Is there a gap in a four-state chain with the moves 03 ↔ 21, 12 ↔ 22, 13 ↔ 23 and 31 ↔ 32?

Each site of an infinite chain has the states |0⟩, |1⟩, |2⟩, |3⟩, and H = Σhᵢ, where hᵢ acts on 2 consecutive sites as P₁ + P₂ + P₃ + P₄ + 2P₅, with orthogonal projectors on
P₁: |03⟩ − |21⟩
P₂: 2|12⟩ − |22⟩
P₃: 3|13⟩ − 2|23⟩
P₄: 3|31⟩ − |32⟩
P₅: |00⟩
Bound Δ, the infimum of the positive spectrum over all finite defects and domain walls between zero-energy states.

All bounds are rounded outwards (lower ones down, upper ones up). The percentage width comes from the printed bounds, as does the percentage after “at least”, which is rounded down.

The moves conserve the count N(1) + N(2) + 2N(3). Up to period 3, the repeating patterns on which no term acts are 1, 3, 01, 02 and 011.

Upper bounds. H maps a finite defect in such patterns only to other shapes and positions of it, and any positive level among these is at least Δ. A search of hundreds of defects for low levels gave these examples:
- …333 1 333… and …333 2 333… form a closed class, which stays in place. On it 130H = [[207,−99], [−99,53]]. Here the lowest level is (130 − 11√130)/130 ≤ 0.03524.
- …333 120 111… and …333 220 111… form a closed class, which stays in place. On it 10H = [[17,−7], [−7,3]]. Here the lowest level is (10 − 7√2)/10 ≤ 0.01006.
- …333 1030 111…, …333 2030 111…, …333 1210 111… and …333 2210 111… form a closed class, which stays in place. On it 10H = [[14,−3,−5,0], [−3,6,0,−5], [−5,0,22,−7], [0,−5,−7,8]]. Here the lowest level is at most 0.00571894, a root of 50x³ − 200x² + 176x − 1.

On 3 sites, h₁+h₂ splits the strings on which it acts into connected classes. Those with the lowest nonzero levels are:
003 021: [[5,−1], [−1,1]]/2, characteristic polynomial x² − 3x + 1, eigenvalues (3 − √5)/2, (3 + √5)/2
031 032 112 122 211 212 222: [[14,−3,0,0,−5,0,0], [−3,6,0,0,0,−5,0], [0,0,8,−4,0,0,0], [0,0,−4,10,0,0,−4], [−5,0,0,0,5,0,0], [0,−5,0,0,0,13,−4], [0,0,0,−4,0,−4,4]]/10, characteristic polynomial x(1250x⁶ − 7500x⁵ + 17375x⁴ − 19500x³ + 10930x² − 2860x + 269), eigenvalues 0, 0.212, 0.412, 0.633, 1.37, …
033 113 123 213 223: [[65,0,0,−65,0], [0,90,−60,0,0], [0,−60,144,0,−52], [−65,0,0,155,−60], [0,0,−52,−60,66]]/130, characteristic polynomial x(1690x⁴ − 6760x³ + 9035x² − 4550x + 729), eigenvalues 0, 0.311, 0.576, 1.42, 1.69
103 121 203 221: [[5,−5,0,0], [−5,13,0,−4], [0,0,5,−5], [0,−4,−5,7]]/10, characteristic polynomial x(x − 1)(2x² − 4x + 1), eigenvalues 0, (2 − √2)/2, 1, (2 + √2)/2
312 322: [[17,−7], [−7,3]]/10, characteristic polynomial 50x² − 100x + 1, eigenvalues (10 − 7√2)/10, (10 + 7√2)/10
313 323: [[207,−99], [−99,53]]/130, characteristic polynomial 130x² − 260x + 9, eigenvalues 0.0352, 1.96

Lower bounds. Let εₘ be the least nonzero level of m consecutive terms with open ends. Terms more than 1 apart commute, so their products are ≥ 0, and ‖h‖ ≤ 2. Squaring the block and adding its translates, as Knabe did, then gives Δ ≥ (mεₘ − 2)/(m − 1), which no length below makes positive. More flexibly, a semidefinite program makes Σᵢⱼhᵢhⱼ/(m − |i − j|) − γΣhᵢ/m + Y⊗1 − 1⊗Y ≥ 0 on the block, where Y acts on the excited states of m − 1 terms, within each class of strings that they connect. Over all translates Y cancels and only distant products are missing, so H² ≥ γH and Δ ≥ γ.
m | largest matrix | εₘ ≥ | in the class of | unknowns in Y | γ | seconds
2 | 7 | 0.0100 | 312 | 5 | fails (≈ −0.63) | 0.04
3 | 16 | 0.00129 | 0312 | 69 | fails (≈ −0.083) | 0.1
4 | 41 | 0.000855 | 03103 | 639 | 0.00307 | 2
5 | 98 | 0.000855 | 031030 | 4810 | 0.00571892 | 24
6 | 239 | 0.000855 | 0310301 | – | not run | 2

What mattered at m = 4. Each version of that inequality is limited by a worst block state (uncertified), whose products at distance 0, 1, … add up to about the best γ, in units of its energy. With Y = 0 it has 16, 51, 29, 4% of its energy on successive terms, whereas Y forces equal shares.
version | % of its energy in the leading parts of h | products by distance | γ
Y = 0 | P₁: 51, P₂: 33, P₅: 16, the rest: <1 | 1.158, −1.510, 0.026, 0.006 | none
no products beyond distance 1 | P₂: 38, P₄: 35, P₁: 25, P₅: 2 | 1.019, −1.279 | none
full | P₄: 48, P₂: 41, P₁: 11, the rest: <1 | 1.0009, −1.1485, 0.1494, 0.0013 | 0.00307

So 0.00571892 ≤ Δ ≤ 0.00571894, a width of under 0.001% of the upper bound. The level ε₆ ≤ 0.000856, with 8, 41, 43, 8, ≈0, ≈0% of its energy on successive terms (averaged over its degenerate states), lies at least 85% below Δ: the ends put it inside the bulk gap.